A sum of squares for two coupled anharmonic coordinates

(a) A particle in two dimensions has H = −∇² + V with V = 2x⁴ + 4x²y² + 4y² (ħ²/2m = 1). E₀ is its lowest energy. Enclose E₀ between a sum of squares and a Gaussian.
(b) As in (a), with V = 9x⁴ + 4x²y² + 4y².

Bounds are rounded outwards (lower ones down, upper ones up). Gaps and percentages come from the rounded numbers as printed.

(a) For any real vector field W, H = ΣAᵢ†Aᵢ + U with Aᵢ = ∂ᵢ + Wᵢ and U = V + div W − |W|². So E₀ ≥ min U.

W = (3x/2, 3y/2) has div W = 3 and |W|² = 9x²/4 + 9y²/4, so
  U = 2x⁴ + 4x²y² − 9x²/4 + 7y²/4 + 3
    = 2(x² − 9/16)² + 4x²y² + 7y²/4 + 303/128
and E₀ ≥ 303/128 > 2.367.

W = (4x/3, 2y) has div W = 10/3 and |W|² = 16x²/9 + 4y², so
  U = 2x⁴ + 4x²y² − 16x²/9 + 10/3
    = 2(x² − 4/9)² + 4x²y² + 238/81
and E₀ ≥ 238/81 > 2.938.

Upper bound. Let ψ² be Gaussian with variances (α, β) and mean 0, so that its kinetic energy is 1/(4α) + 1/(4β). Here ⟨V⟩ = 6α² + 4αβ + 4β. With α = 1/4 and β = 1/4, E₀ ≤ (1 + 1) + (3/8 + 1/4 + 1) = 29/8 = 3.625.

So 2.938 ≤ E₀ ≤ 3.625, a gap of 19% of the zero-point energy. Numerically (uncertified) E₀ ≈ 3.5832. On the same scale the lower bounds 2.367 and 2.938 miss it by 34% and 18%, and the upper by 1.2%.

(b) W = (2x, 2y) has div W = 4 and |W|² = 4x² + 4y², so
  U = 9x⁴ + 4x²y² − 4x² + 4
    = 9(x² − 2/9)² + 4x²y² + 32/9
and E₀ ≥ 32/9 > 3.55.

Upper bound. Here ⟨V⟩ = 27α² + 4αβ + 4β. With α = 1/6 and β = 1/4, E₀ ≤ (3/2 + 1) + (3/4 + 1/6 + 1) = 53/12 < 4.42.

So 3.55 ≤ E₀ ≤ 4.42, a gap of 20% of the zero-point energy. Numerically (uncertified) E₀ ≈ 4.366. On the same scale the lower bound misses it by 19%, and the upper by 1.2%.